Three-index conditions on a few orbitals: carbonyl cyanide (C₃N₂O) with C1–N1 at 1.9 Å, (8e, 8o)

The model geometry is planar C2v, with these bond lengths in Å: C1–N1, C3–N2 1.14; C1–C2, C2–C3 1.46; C2–O 1.19. Angles: N1–C1–C2 180°, C2–C3–N2 180°, C3–C2–C1 108°. From there C1–N1 is set to 1.9 Å, the pieces moving rigidly. H is the Coulomb Hamiltonian of 8 electrons in the 8 natural orbitals of a ¹A′ CASSCF/6-31G solution, with 16 inner orbitals (14 a′, 2 a″) kept full. This finite model is defined by its integrals in double precision, and its lower bounds say nothing about the continuum.

Orbitals (Cs labels; main atomic weights):
1 (a′): σ(C1–C2); C2 2p 33%, C1 2s 33%, C1 2p 19%
2 (a′): σ(C1–N1); N1 2p 44%, C1 2s 28%
3 (a′): in-plane π(C1–N1); N1 2p 56%, C1 2p 42%
4 (a″): π(C1–N1); N1 2p 54%, C1 2p 42%
5 (a″): π*(C1–N1); C1 2p 48%, N1 2p 46%
6 (a′): in-plane π*(C1–N1); C1 2p 54%, N1 2p 44%
7 (a′): σ*(C1–N1); N1 2p 54%, C1 2s 24%
8 (a′): σ*(C1–C2); C1 2p 36%, C2 2p 25%, C2 2s 21%

The determinant Φ with occupations |22220000⟩ lies at −296.7143 hartree. E is H's lowest singlet eigenvalue, in millihartree (mEh) from there, and −E will be called the correlation energy. On which orbitals must T1 and T2′ be imposed to mend the DQG lower bound?

Energy bounds are rounded outwards (lower ones down, upper ones up). The gaps and percentages that follow come from the printed numbers.

⟨H⟩ is linear in the one- and two-electron density matrices (the moments), so its minimum under conditions that every state obeys is a lower bound, here certified in interval arithmetic. The minimizing moments are called the optimum. With annihilators a, occupations n = a†a and their total N, ⟨B†B⟩ ≥ 0 for any linear combination B of monomials aa (D), a†a† (Q) or a†a (G). For aaa (T1) or a†aa (T2), the three-electron terms cancel in ⟨B†B + BB†⟩ ≥ 0. T2′ is ⟨B†B + CC†⟩ ≥ 0, where C is of type a†aa and B adds single annihilators to it. The moments are spin-invariant, and obey the sum rules ⟨X(N − 8)⟩ = ⟨XS_z⟩ = 0 for X = 1 or a†a.

Full CI (924 ¹A′ functions) gives a state Ψ with the leading weights |22220000⟩ 0.517, |22202000⟩ 0.105, |22111100⟩ 0.097, |22020200⟩ 0.095, |21120110⟩ 0.033, |21211010⟩ 0.032 and occupations 1.980, 1.811, 1.531, 1.513, 0.487, 0.469, 0.192, 0.017. With such a weight, Φ may lie well above the Hartree–Fock determinant, which would make relative gaps look smaller. Ψ proves E ≤ −357.87 and is numerically exact, so a lower bound's gap to that is its own slack. DQG gives E ≥ −388.6 in 0.2 s, a gap of 30.73 mEh, or 8.6% of the correlation energy.

Restricted to k orbitals, T1 and T2′ are matrices with one row for each operator, or k(2k² − k + 1) spin-adapted rows. The DQG optimum, with (uncertified) occupations 1.970, 1.818, 1.538, 1.512, 0.484, 0.454, 0.197, 0.027, violates them by over 10⁻⁵ on 8 of the 28 pairs, 47 of the 56 triples and 70 of the 70 quadruples of orbitals. An eigenvalue is the least value of a condition's mean square over B with coefficients of norm 1. Each line below adds the conditions on one of the most violated sets to DQG, or on all sets of a size at once, as separate matrices.
orbitals | rows | lowest eigenvalue | E ≥ | DQG gap closed
{2,6} | 14 | −0.0058 | −388.6 | 0%
{3,6} | 14 | −0.0012 | −388.6 | 0%
{2,5,6} | 48 | −0.030 | −387.4 | 3.9%
{2,3,6} | 48 | −0.021 | −388.2 | 1.3%
{2,6,7} | 48 | −0.016 | −388.2 | 1.3%
{2,5,6,7} | 116 | −0.032 | −386.1 | 8.1%
{1,2,5,6} | 116 | −0.032 | −386.7 | 6.2%
{2,3,5,6} | 116 | −0.032 | −387.2 | 4.6%
{2,4,5,6} | 116 | −0.031 | −387.3 | 4.2%
all pairs | 392 | – | −388.5 | 0.3%
all triples | 2688 | – | −385.2 | 11%
all quadruples | 8120 | – | −376.29 | 40%

Now grow the best of those quadruples, 2 [σ(C1–N1)], 5 [π*(C1–N1)], 6 [in-plane π*(C1–N1)] and 7 [σ*(C1–N1)], by adding each time the orbital that exposes the lowest eigenvalue. The DQG optimum violates T1 on the set. Take B₁ = a₆↓a₆↑a₂↑ and B₂ = a₇↓a₇↑a₂↑ (braces are anticommutators).
rounded mean of | Ψ | DQG
{B₁†, B₁} = n₂↑n₆↑n₆↓ + (1−n₂↑)(1−n₆↑)(1−n₆↓) = 1 − n₂↑ − n₆↑ − n₆↓ + n₂↑n₆↑ + n₂↑n₆↓ + n₆↑n₆↓ | 0.177 | 0.153
{B₂†, B₂} = n₂↑n₇↑n₇↓ + (1−n₂↑)(1−n₇↑)(1−n₇↓) | 0.004 | 0.003
{B₁†, B₂} = [n₂↑ + (1−n₂↑)]a†₆↑a†₆↓a₇↓a₇↑ = a†₆↑a†₆↓a₇↓a₇↑ | 0.015 | 0.039
In the last column the cross term's size exceeds the Cauchy–Schwarz limit √(0.153×0.003) = 0.021. For B = B₁ − 3B₂, ⟨B†B + BB†⟩ = 0.153 + 9×0.003 − 6×0.039 = −0.054, against 0.123 in Ψ.
The DQG optimum violates T2′ on the set. Take B₁ = a†₆↑a₇↑a₂↑ and B₂ = a†₆↓a₇↑a₂↓.
rounded mean of | Ψ | DQG
{B₁†, B₁} = n₂↑(1−n₆↑)n₇↑ + (1−n₂↑)n₆↑(1−n₇↑) = n₆↑ − n₂↑n₆↑ + n₂↑n₇↑ − n₆↑n₇↑ | 0.039 | 0.011
{B₂†, B₂} = n₂↓(1−n₆↓)n₇↑ + (1−n₂↓)n₆↓(1−n₇↑) | 0.015 | 0.010
{B₁†, B₂} = −[n₇↑ + (1−n₇↑)]a†₂↑a†₆↓a₆↑a₂↓ = −a†₂↑a†₆↓a₆↑a₂↓ | 0.000 | −0.018
In the last column the cross term's size exceeds the Cauchy–Schwarz limit √(0.011×0.010) = 0.010. For B = B₁ + B₂, ⟨B†B + BB†⟩ = 0.011 + 0.010 − 2×0.018 = −0.015, against 0.054 in Ψ. With 116 rows on {2,5,6,7} (0.3 s), E ≥ −386.1: 8.1% of the DQG gap is closed.

Adding orbital 1, 3, 4 or 8 would expose an eigenvalue of −0.0074, −0.020, −0.018 or −0.0054, so 3 [in-plane π(C1–N1)] is next. The previous optimum violates T1 on the enlarged set. Take B₁ = a₇↓a₇↑a₆↑ and B₂ = a₆↑a₃↓a₃↑.
rounded mean of | Ψ | optimum
{B₁†, B₁} = n₆↑n₇↑n₇↓ + (1−n₆↑)(1−n₇↑)(1−n₇↓) = 1 − n₆↑ − n₇↑ − n₇↓ + n₆↑n₇↑ + n₆↑n₇↓ + n₇↑n₇↓ | 0.695 | 0.720
{B₂†, B₂} = n₃↑n₃↓n₆↑ + (1−n₃↑)(1−n₃↓)(1−n₆↑) | 0.003 | 0.000
{B₁†, B₂} = [n₆↑ + (1−n₆↑)]a†₇↑a†₇↓a₃↓a₃↑ = a†₇↑a†₇↓a₃↓a₃↑ | −0.028 | −0.060
In the last column B₂ has a mean square of about zero, which by Cauchy–Schwarz leaves no room for such a cross term. For B = B₁ + 8B₂, ⟨B†B + BB†⟩ = 0.720 + 64×0.000 − 16×0.060 = −0.240, against 0.439 in Ψ.
The previous optimum violates T2′ on the enlarged set. Take B₁ = a†₇↓a₆↓a₆↑, B₂ = a†₂↓a₆↑a₃↓ and B₃ = a†₂↓a₆↓a₃↑.
rounded mean of | Ψ | optimum
{B₁†, B₁} = n₆↑n₆↓(1−n₇↓) + (1−n₆↑)(1−n₆↓)n₇↓ = n₇↓ + n₆↑n₆↓ − n₆↑n₇↓ − n₆↓n₇↓ | 0.1789 | 0.1575
{B₂†, B₂} = (1−n₂↓)n₃↓n₆↑ + n₂↓(1−n₃↓)(1−n₆↑) | 0.0462 | 0.0528
{B₃†, B₃} = (1−n₂↓)n₃↑n₆↓ + n₂↓(1−n₃↑)(1−n₆↓) | 0.0230 | 0.0218
{B₁†, B₂} = −[n₆↑ + (1−n₆↑)]a†₂↓a†₆↓a₇↓a₃↓ = −a†₂↓a†₆↓a₇↓a₃↓ | 0.0676 | 0.0775
{B₁†, B₃} = [n₆↓ + (1−n₆↓)]a†₂↓a†₆↑a₇↓a₃↑ = a†₂↓a†₆↑a₇↓a₃↑ | 0.0063 | −0.0164
{B₂†, B₃} = [(1−n₂↓) + n₂↓]a†₃↓a†₆↑a₆↓a₃↑ = a†₃↓a†₆↑a₆↓a₃↑ | 0.0130 | 0.0147
For B = B₁ − 2B₂ + 2B₃, the last column gives ⟨B†B + BB†⟩ = 0.1575 + 4×0.0528 + 4×0.0218 − 4×0.0775 − 4×0.0164 − 8×0.0147 = −0.0373, against 0.1065 in Ψ. With 230 rows on {2,3,5,6,7} (0.3 s), E ≥ −384.5: 13% of the DQG gap is closed.

Adding orbital 1, 4 or 8 would expose an eigenvalue of −0.013, −0.036 or −0.0087, so 4 [π(C1–N1)] is next. The previous optimum violates T1 on the enlarged set. Take B₁ = a₆↑a₄↓a₄↑ and B₂ = a₅↑a₄↑a₃↓.
rounded mean of | Ψ | optimum
{B₁†, B₁} = n₄↑n₄↓n₆↑ + (1−n₄↑)(1−n₄↓)(1−n₆↑) = 1 − n₄↑ − n₄↓ − n₆↑ + n₄↑n₄↓ + n₄↑n₆↑ + n₄↓n₆↑ | 0.244 | 0.278
{B₂†, B₂} = n₃↓n₄↑n₅↑ + (1−n₃↓)(1−n₄↑)(1−n₅↑) | 0.079 | 0.061
{B₁†, B₂} = −[n₄↑ + (1−n₄↑)]a†₄↓a†₆↑a₅↑a₃↓ = −a†₄↓a†₆↑a₅↑a₃↓ | 0.132 | 0.138
In the last column the cross term's size exceeds the Cauchy–Schwarz limit √(0.278×0.061) = 0.130. For B = B₁ − 2B₂, ⟨B†B + BB†⟩ = 0.278 + 4×0.061 − 4×0.138 = −0.030, against 0.032 in Ψ.
The previous optimum violates T2′ on the enlarged set. Take B₁ = a†₃↓a₄↓a₄↑ and B₂ = a†₆↑a₅↑a₄↑.
rounded mean of | Ψ | optimum
{B₁†, B₁} = (1−n₃↓)n₄↑n₄↓ + n₃↓(1−n₄↑)(1−n₄↓) = n₃↓ − n₃↓n₄↑ − n₃↓n₄↓ + n₄↑n₄↓ | 0.245 | 0.283
{B₂†, B₂} = n₄↑n₅↑(1−n₆↑) + (1−n₄↑)(1−n₅↑)n₆↑ | 0.079 | 0.059
{B₁†, B₂} = [n₄↑ + (1−n₄↑)]a†₄↓a†₆↑a₅↑a₃↓ = a†₄↓a†₆↑a₅↑a₃↓ | −0.132 | −0.138
In the last column the cross term's size exceeds the Cauchy–Schwarz limit √(0.283×0.059) = 0.129. For B = B₁ + 2B₂, ⟨B†B + BB†⟩ = 0.283 + 4×0.059 − 4×0.138 = −0.033, against 0.033 in Ψ. With 402 rows on {2,3,4,5,6,7} (0.6 s), E ≥ −379.2: 31% of the DQG gap is closed.

Adding orbital 1 or 8 would expose an eigenvalue of −0.016 or −0.014, so 1 [σ(C1–C2)] is next. With 644 rows on {1,2,3,4,5,6,7} (1.4 s), E ≥ −373.27: 50% of the DQG gap is closed.

Orbital 8 [σ*(C1–C2)] comes last. With 968 rows on {1,2,3,4,5,6,7,8} (3.4 s), E ≥ −363.05: 83% of the DQG gap is closed, and 5.18 mEh (1.4% of the correlation energy) is left.

Leaving one orbital out loses part of the full gain, from DQG to T1 and T2′ on all orbitals:
orbital | occupation in Ψ | E ≥ | share of the full gain lost
1 [σ(C1–C2)] | 1.980 | −376.34 | 52%
2 [σ(C1–N1)] | 1.811 | −378.6 | 61%
3 [in-plane π(C1–N1)] | 1.531 | −373.06 | 39%
4 [π(C1–N1)] | 1.513 | −372.85 | 38%
5 [π*(C1–N1)] | 0.487 | −372.74 | 38%
6 [in-plane π*(C1–N1)] | 0.469 | −372.90 | 39%
7 [σ*(C1–N1)] | 0.192 | −378.0 | 59%
8 [σ*(C1–C2)] | 0.017 | −373.27 | 40%

So 7 of the 8 orbitals, with 67% of the rows, bring 60% of what all 8 gain.